Order of two Bloch levels at Γ in an orthorhombic lattice with space group Pnnm

A particle in the infinite continuum has H = −∇² + V, with

V = −C₁ − 0.8 C₂ − C₃
C₁ = cos x cos z
C₂ = cos x cos y
C₃ = sin x sin y cos z

The coordinates are the phases bᵢ·r of the cell's reciprocal basis, so ∇² = ∂x² + 1.5∂y² + 0.5∂z², with energies in units of ħ²b₁²/2m. Reciprocal vectors G = (h, j, l) have integer entries, and |G|² = h² + 1.5j² + 0.5l².

At Bloch vector k = (0, 0, 0), sector A is even under (x, y, z) → (−x, −y, z) and (−x, −y, −z), and odd under (−x + π, y + π, z + π). Sector B is odd under (−x + π, y + π, z + π), (x, y, −z) and (x + π, −y + π, z + π). Bound their lowest levels, E_A and E_B, and Δ = E_B − E_A.

Bounds and percentage ranges are rounded outwards (lower limits down, upper ones up). Percentages and bounds on Δ come from the printed numbers.

Term by term V ≥ −(1×1 + 0.8×1 + 1×1) = −2.8, and subdividing the cell proves V ≥ v = −1.81.

Sector A has symmetrized waves of kinetic energy 0.5, 1, 1.5, …, of which ten are needed.

function | kinetic energy t | mean square
f₁ = cos z | 0.5 | 1/2
f₂ = cos x | 1 | 1/2
f₃ = cos y | 1.5 | 1/2
f₄ = sin x sin y | 2.5 | 1/4
f₅ = cos x cos y cos z | 3 | 1/8
f₆ = cos x cos 2z | 3 | 1/4
f₇ = cos 2x cos z | 4.5 | 1/4
f₈ = sin x sin y cos 2z | 4.5 | 1/8
f₉ = cos 2x cos y | 5.5 | 1/4
f₁₀ = sin 2x sin y cos z | 6 | 1/8

C₁f₁ = (1/2) f₂ + (1/2) f₆
C₂f₁ = f₅
C₃f₁ = (1/2) f₄ + (1/2) f₈
Vf₁ = −0.5 f₂ − 0.5 f₄ − 0.8 f₅ − 0.5 f₆ − 0.5 f₈
C₁f₂ = (1/2) f₁ + (1/2) f₇
C₂f₂ = (1/2) f₃ + (1/2) f₉
C₃f₂ = (1/2) f₁₀
Vf₂ = −0.5 f₁ − 0.4 f₃ − 0.5 f₇ − 0.4 f₉ − 0.5 f₁₀

So f₁ has energy θ = 0.5, and squared couplings (after normalization) w₂ = 0.5² = 0.25, w₄ = 0.5²/2 = 0.125, w₅ = 0.8²/4 = 0.16, w₆ = 0.5²/2 = 0.125 and w₈ = 0.5²/4 = 0.0625. Orthogonal to f₁ and f₂, H ≥ t + v ≥ 1.5 − 1.81 = −0.31. So E = −0.47 is a lower bound if the Schur complement of H − E on f₁ and f₂ is nonnegative. Each other function lowers that by at most the product of its couplings over t + v − E, which leaves 1/2 × [[a, b], [b, c]], with
a = 0.97 − 0.125/1.16 − 0.285/1.66 − 0.0625/3.16 ≥ 0.67
c = 1.47 − 0.16/0.16 − 0.125/3.16 − 0.08/4.16 − 0.0625/4.66 ≥ 0.397
b = −0.5
As a > 0 and ac ≥ b², E_A ≥ −0.47. From above, f₁ + u f₂ has energy (0.5 − u + u²)/(1 + u²), and u = 0.62 gives E_A ≤ 0.20.

Sector B starts at t = 0.5, 3, 3, …, of which ten are needed.

function | t | mean square
g₁ = sin z | 0.5 | 1/2
g₂ = cos x cos y sin z | 3 | 1/8
g₃ = cos x sin 2z | 3 | 1/4
g₄ = cos y sin 2z | 3.5 | 1/4
g₅ = cos 2x sin z | 4.5 | 1/4
g₆ = sin x sin y sin 2z | 4.5 | 1/8
g₇ = cos 2y sin z | 6.5 | 1/4
g₈ = cos 2x cos y sin 2z | 7.5 | 1/8
g₉ = cos 2x cos 2y sin z | 10.5 | 1/8
g₁₀ = sin 2x sin 2y sin 2z | 12 | 1/8

C₁g₁ = (1/2) g₃
C₂g₁ = g₂
C₃g₁ = (1/2) g₆
Vg₁ = −0.8 g₂ − 0.5 g₃ − 0.5 g₆
C₁g₂ = (1/4) g₄ + (1/4) g₈
C₂g₂ = (1/4) g₁ + (1/4) g₅ + (1/4) g₇ + (1/4) g₉
C₃g₂ = (1/8) g₁₀
Vg₂ = −0.2 g₁ − 0.25 g₄ − 0.2 g₅ − 0.2 g₇ − 0.25 g₈ − 0.2 g₉ − 0.125 g₁₀

Here θ = 0.5, and w₂ = 0.8²/4 = 0.16, w₃ = 0.5²/2 = 0.125 and w₆ = 0.5²/4 = 0.0625. Keeping g₁ and g₂, with E = 0.275 below 3 − 1.81:
a = 0.225 − 0.125/0.915 − 0.0625/2.415 ≥ 0.0625
c = 0.68125 − 0.03125/1.415 − 0.02/2.415 − 0.02/4.415 − 0.015625/5.415 − 0.01/8.415 − (1/256)/9.915 ≥ 0.6418
b = −0.2
As a > 0 and ac ≥ b², E_B ≥ 0.275. From above, g₁ + u g₂ has energy (0.5 − 0.4 u + 0.75 u²)/(1 + 0.25 u²), and u = 0.31 gives E_B ≤ 0.438.

So far 0.075 ≤ Δ ≤ 0.908, which already puts A lower. Now let P project on a sector's n functions of least kinetic energy, listed above or not. Ritz's upper bound ignores the rest. Schur's lower bound keeps the couplings to them, but lowers V to −1.81 among them. Aronszajn's lowers W = V + 1.81 ≥ 0 to WP(PWP)⁻¹PW, and also bounds the second level, which Temple's inequality needs.

sector | n | Ritz (upper) | Schur | Aronszajn | Temple | (upper − best lower)/splitting | time
A | 1 | 0.50 | −1.01 | −0.86 | no bound | 364% | 4 ms
A | 3 | 0.16 | −0.19 | −0.12 | −0.73 | 75% | 4 ms
A | 7 | 0.031 | −0.025 | −0.019 | −0.159 | 13% | 4 ms
A | 17 | −0.0036 | −0.0050 | −0.0050 | −0.0149 | 0.38% | 5 ms
A | 38 | −0.004725 | −0.004772 | −0.004771 | −0.005361 | 0.012% | 8 ms
A | 86 | −0.00476618 | −0.00476622 | −0.00476622 | −0.00476706 | 1.1×10⁻⁵% | 16 ms
B | 1 | 0.50 | 0.18 | 0.22 | −0.01 | 75% | 4 ms
B | 3 | 0.391 | 0.349 | 0.353 | 0.320 | 10% | 4 ms
B | 7 | 0.3705 | 0.3678 | 0.3679 | 0.3640 | 0.70% | 4 ms
B | 16 | 0.36894 | 0.36839 | 0.36840 | 0.36691 | 0.14% | 5 ms
B | 37 | 0.3684901 | 0.3684876 | 0.3684876 | 0.3684724 | 0.00067% | 7 ms

Hence 0.37325378 ≤ Δ ≤ 0.37325632, and A is lower. Among all the levels at this k (uncertified), E_A is band 2 and E_B is band 3.

First-order perturbation theory gives Δ = 0, missing the splitting. Second order gives 0.5 − 0.25/0.5 − 0.125/2 − 0.285/2.5 − 0.0625/4 ≈ −0.192125 for A, which is provably too low, by about 50% of |Δ|. For B it gives 0.5 − 0.285/2.5 − 0.0625/4 ≈ 0.370375, which is provably too high, by 0.50% to 0.51% of |Δ|.

Against E_A ≈ −0.0048, at n = 7 the Ritz value, 0.0307, is 0.0355 too high and the Schur bound, −0.0245, is 0.0197 too low. The omitted part of the state has mean kinetic energy 5.1 and mean potential −0.1 (uncertified), where the bound assumes −1.81. Giving every omitted function the least of their kinetic energies, 4.5, makes the Schur bound −0.0369, which multiplies its error by 1.6. Using the floor −2.8 instead makes the Schur bound −0.0509, which multiplies its error by 2.3.